Second-order bounds on the C4–Cl8 spin correlation in 1,2-dichlorobenzene

1,2-Dichlorobenzene, C₆H₄Cl₂, has the SMILES Clc1ccccc1Cl, whose order numbers its heavy atoms. It is held planar, with these (y, z) in Å and their images under y → −y: Cl1 (−1.58, 2.59), C2 (−0.70, 1.12), C3 (−1.39, −0.09), C4 (−0.70, −1.30). Hydrogens lie on the outer bisectors, with C–H = 1.09 Å. Ĥ is the Coulomb Hamiltonian of 10 π electrons (64 more are frozen) in 8 orbitals: π₁² π₂² π₃² π₄² π₅² of Hartree–Fock (RHF) in cc-pVDZ, and the 3 virtual π combinations closest to the STO-3G space. Its rounded integrals define a finite-basis problem, not the continuum one. Energies are in Eh, with totals counted from E(RHF) = −1148.555 Eh. The Fock levels are π₁ −0.575 (22% each on C2 and C7), π₂ −0.492 (43% each on Cl1 and Cl8), π₃ −0.471 (24% each on Cl1 and Cl8), π₄ −0.353 (31% each on C3 and C6), π₅ −0.339 (20% each on C2 and C7), π₆ 0.204 (25% each on C2 and C7), π₇ 0.213 (33% each on C3 and C6) and π₈ 0.434 (19% each on C4 and C5). Percentages are uncertified weights of orbitals on atoms and, below, of vectors in excitations i → a of the RHF determinant (only the largest are listed).

ψ is the lowest of 600 ¹A₁ states (in C₂v), and A is the C4–Cl8 spin correlation, the scalar product of the π spins on the two atoms, averaged over its C₂v images. Operators are projected on these states. Atomic orbitals are the valence STO-3G functions, projected on the active orbitals and Löwdin-orthogonalized. Enclose ⟨A⟩ in ψ with a width quadratic in the error of the trial states φ: configuration interaction truncated by excitation rank. A sharp floor under the second level may be used. Bounds are rounded outwards. Widths are taken from the printed bounds; other table entries, intermediate steps and diagnostics use unrounded values.

As exceptions, shares of the width and ratios quoted in the text come from the printed numbers. The bound s on the sine of φ's angle to ψ is rounded up.

On the ¹A₁ states, verified factorizations give A₋ = −0.75 ≤ A ≤ A₊ = 0.25. The second ¹A₁ level (39% π₄ → π₆), rounded down, is β = 0.169. A verified Cholesky factorization of Ĥ − β plus a rank-one term proves that only ψ lies below it (this step needs the whole matrix, and is not timed below). Let E and a be the means in φ, r = (Ĥ − E)φ, σ = ‖r‖ and f = (A − a)φ. By Temple and Eckart, the sine of φ's angle to ψ is at most s = σ/√(σ² + (β − E)²).

For x ⊥ φ, subtracting [Ĥ, |x⟩⟨φ| − |φ⟩⟨x|] from A leaves ⟨A⟩ unchanged since ψ is an eigenstate (the hypervirial theorem). In φ, the mean becomes a′ = a − 2⟨r, x⟩ and the spread ρ = ‖f − Kx‖, where K is Ĥ − E projected off φ. Splitting ψ along and across φ then puts ⟨A⟩ between a′ ∓ 2sρ + s²(A∓ − a′ ∓ 2σ‖x‖), and solving Kx ≈ f removes the term linear in s.

CISDTQ has E = −0.0675 and σ = 0.009039, so s = 0.009039/√(0.009039² + 0.2365²) ≈ 0.0382. It has a = −0.00577, ‖f‖ = 0.06382 and ⟨r, f⟩ = 3.98×10⁻⁷. On f, K has mean 0.70731 and root mean square 0.72931, so the best multiple is x = (0.70731/0.72931²) f = 1.33 f, with ρ = 0.06382×√(1 − (0.70731/0.72931)²) ≈ 0.0156. With x minimizing ρ among m vectors f, Kf, …:
m | ms | ρ | ‖x‖ | a′ | 2sρ | lower | upper
0 | – | 0.0638 | 0 | −0.00577 | 0.00487 | −0.012 | 0.000
1 | 1 | 0.0156 | 0.0849 | −0.00578 | 0.00119 | −0.0081 | −0.0042
2 | 3 | 0.00649 | 0.0947 | −0.00578 | 0.000496 | −0.0074 | −0.0049
4 | 5 | 0.00134 | 0.0987 | −0.00578 | 0.000102 | −0.0070 | −0.0052
8 | 8 | 0.000144 | 0.0991 | −0.00578 | 1.10×10⁻⁵ | −0.0069 | −0.0053
16 | 13 | 3.67×10⁻⁶ | 0.0991 | −0.00578 | 2.80×10⁻⁷ | −0.0069 | −0.0054

At m = 4 the bounds are −0.00578 − 0.000102 − 0.00146×(0.744 + 0.0018) and −0.00578 + 0.000102 + 0.00146×(0.256 + 0.0018). The two terms in ρ are then 11% of the width, against 81% at m = 0. The last x is 18% π₂ → π₆, 7.6% π₃² → π₆² and 6.1% π₃ → π₇, and its largest contributions to a′ − a are −2.5×10⁻⁶ (π₁ π₃ π₄² π₅² → π₆² π₇² π₈²), −1.5×10⁻⁶ (π₁² π₄² π₅² → π₆² π₇² π₈²) and −1.5×10⁻⁶ (π₃² π₄² π₅² → π₆² π₇² π₈²).

Diagonalization gives −0.0058, from which these errors are counted. Each row uses the first m within 15% of its best width, and the last column divides its width by 0.00210, the distance from RHF's −0.00368 to the uncertified true −0.00578 (A₋ or A₊ marks a bound no better than that):
φ | dimension | σ | s | error of a | of the last a′ | width at m = 0 | m used | lower | upper | relative width
RHF | 1 | 0.228 | 0.804 | 0.0021 | −0.00039 | 0.83 | 1 | −0.54 | 0.22 | 360
CISD | 72 | 0.0744 | 0.305 | 6.9×10⁻⁵ | −5.6×10⁻⁶ | 0.18 | 2 | −0.09 | 0.03 | 57
CISDT | 236 | 0.0675 | 0.278 | 0.00027 | 1.0×10⁻⁵ | 0.15 | 2 | −0.069 | 0.019 | 42
CISDTQ | 461 | 0.00904 | 0.0382 | 1.8×10⁻⁶ | −6.4×10⁻⁸ | 0.012 | 4 | −0.0070 | −0.0052 | 0.86
CISDTQ5 | 572 | 0.00876 | 0.0371 | 2.0×10⁻⁶ | −5.2×10⁻⁸ | 0.012 | 4 | −0.0069 | −0.0053 | 0.76

From CISD to CISDTQ5, s falls 8.2-fold, the plain width 15-fold and the corrected one 75-fold. The RHF value, −0.00368, is first excluded by CISDTQ, and that proves that correlation in this space lowers ⟨A⟩ by 0.0017 to 0.0033. ⟨A⟩ is negative, as CISDTQ is the first to prove.